The vertical doublet–quartet gap of PH⁺, by partitioning

PH⁺ has a bond of 1.43 Å, with z pointing from P to H. Ĥ is the Coulomb Hamiltonian of 5 electrons in all 10 6-31G orbitals outside a frozen core of 10 electrons, where Hartree–Fock (ROHF) fills 4σ² 5σ² 2π¹. Its rounded integrals define a finite-basis problem, not the continuum one. Energies are in mEh, with totals counted from E(ROHF) = −340.881 Eh. The spin-averaged Fock levels are 4σ −1111 (78% on P), 5σ −763 (73% on P), 2π −476/−324, 6σ −72, 7σ 96, 8σ 182, 3π 190/194 and 9σ 847. Percentages are uncertified weights of orbitals on atoms and, below, of vectors in excitations i → a of the ROHF determinant (only the largest are listed).

Bound G = E(quartet) − E(doublet) between the lowest states of each spin in these orbitals (labels in C₂v), from growing sets of perturbatively selected configurations. Bounds are rounded outwards. Widths are taken from the printed bounds; other table entries, intermediate steps and diagnostics use unrounded values.

As an exception, the bounds on G come from the printed bounds on the two energies. The Ritz bound U is rounded up.

Each set starts from the heaviest configuration in its spin's lowest state, as found by an untimed diagonalization. The kept configurations give a Ritz bound U, with residual r. Replacing Ĥ's block among the others by anything smaller gives a lower bound, as a small Schur complement. Two choices are a flat floor q, and a scaled diagonal U + κ(D − U), with D each configuration's mean energy. The best q and κ are found from that whole block, and proved by Cholesky factorizations. For small r, the scaled bound is usually about U − e₂/κ, where e₂ = Σr²/(D − U) is the second-order correction.

The doublet (820 ²B₁ states) starts from ROHF's occupations. Its largest second-order terms are 6.91 (5σ² → 6σ²), 4.96 (4σ² → 2π²) and 2.79 (5σ² → 2π²). With a residual norm of 247.63 and q = 265, the flat bound is 132.50 − √(132.50² + 247.63²) ≈ −148.4.
kept | ms | U | ‖r‖ | q | flat bound | e₂ | κ | scaled bound | state that limits κ
1 | 230 | 0 | 248 | 265 | −148.4 | 44.2 | 0.52 | −75.1 | 40% 5σ → 6σ
6 | 220 | −16.2 | 221 | 313 | −128.2 | 28.5 | 0.55 | −65.4 | 66% 5σ → 6σ
21 | 200 | −26.9 | 189 | 343 | −108.2 | 18.5 | 0.62 | −56.2 | 59% 5σ → 6σ
64 | 240 | −42.7 | 89.4 | 526 | −57.3 | 3.47 | 0.68 | −47.9 | 43% 2π → 3π
162 | 230 | −45.88 | 36.9 | 850 | −47.50 | 0.509 | 0.74 | −46.60 | 31% 4σ 5σ → 2π 3π
370 | 430 | −46.31 | 18.6 | 888 | −46.70 | 0.107 | 0.82 | −46.45 | 10% 4σ 5σ² → 6σ 3π²
With 162 kept, the scaled bound is 0.18 under the uncertified −46.422, and the flat one 1.1. Plain U − e₂ is no bound: with 1 kept it gives −44.2, above that −46.422.

The quartet (488 ⁴A₂ states) starts from 5σ → 2π. Its largest second-order terms are 12.5 (5σ → 3π), 9.32 (4σ 5σ → 2π 6σ) and 7.45 (4σ → 2π). With a residual norm of 230.79 and q = 237, the flat bound is 141.62 − √(95.38² + 230.79²) ≈ −108.2.
kept | ms | U | ‖r‖ | q | flat bound | e₂ | κ | scaled bound | state that limits κ
1 | 56 | 46.3 | 231 | 237 | −108.2 | 53.0 | 0.42 | −50.4 | 54% 4σ → 2π
7 | 53 | 19.2 | 200 | 444 | −63.6 | 24.8 | 0.64 | −18.9 | 41% 5σ² → 2π 6σ
17 | 53 | 12.0 | 179 | 449 | −55.2 | 18.2 | 0.66 | −15.4 | 36% 5σ² → 2π 6σ
45 | 55 | 2.4 | 133 | 459 | −35.1 | 8.92 | 0.68 | −10.8 | 26% 5σ² → 2π 7σ
103 | 68 | −5.9 | 48.9 | 633 | −10.1 | 0.989 | 0.73 | −7.4 | 34% 5σ² → 2π 7σ
220 | 120 | −6.87 | 18.5 | 1361 | −7.13 | 0.118 | 0.81 | −7.03 | 9.7% 4σ 2π → 3π²
With 103 kept, the scaled bound is 0.41 under the uncertified −6.993, and the flat one 3.1. Plain U − e₂ is no bound: with 1 kept it gives −6.7, above that −6.993. Ignoring the signs outside the kept 103, as Gershgorin's discs do, would cut κ from 0.73 to 0.34.

Factorizations show that no other symmetry of either spin in this space falls below its bound. Row by row, with the better lower bound, G lies in [−50.4, 121.4], [−2.7, 84.6], [11.5, 68.2], [31.9, 50.3], [38.48, 40.70] and [39.28, 39.58]. The last is [1.0688, 1.0771] eV, with a width of 0.76% of the uncertified |G| = 39.43 mEh. In this space the doublet is lower, as row 3 is the first to show.

Varying P–H, with new orbitals and about 45% kept:
P–H | doublet | energy | quartet | energy | G
1.20 Å | ²B₁, 96% ROHF's occupations | [−8.46, −8.33] | ⁴A₂, 94% 5σ → 2π | [27.72, 27.84] | [36.05, 36.30]
1.43 Å | ²B₁, 96% ROHF's occupations | [−46.45, −46.31] | ⁴A₂, 92% 5σ → 2π | [−7.03, −6.87] | [39.28, 39.58]
1.70 Å | ²B₁, 94% ROHF's occupations | [−36.786, −36.687] | ⁴A₂, 91% 5σ → 2π | [0.28, 0.47] | [36.967, 37.256]
1.90 Å | ²B₁, 92% ROHF's occupations | [−19.988, −19.899] | ⁴A₂, 89% 5σ → 2π | [11.27, 11.42] | [31.169, 31.408]
2.30 Å | ²B₁, 82% ROHF's occupations | [11.019, 11.089] | ⁴A₂, 80% 5σ → 2π | [26.439, 26.524] | [15.350, 15.505]

So G is higher at 1.43 Å than at any other value shown.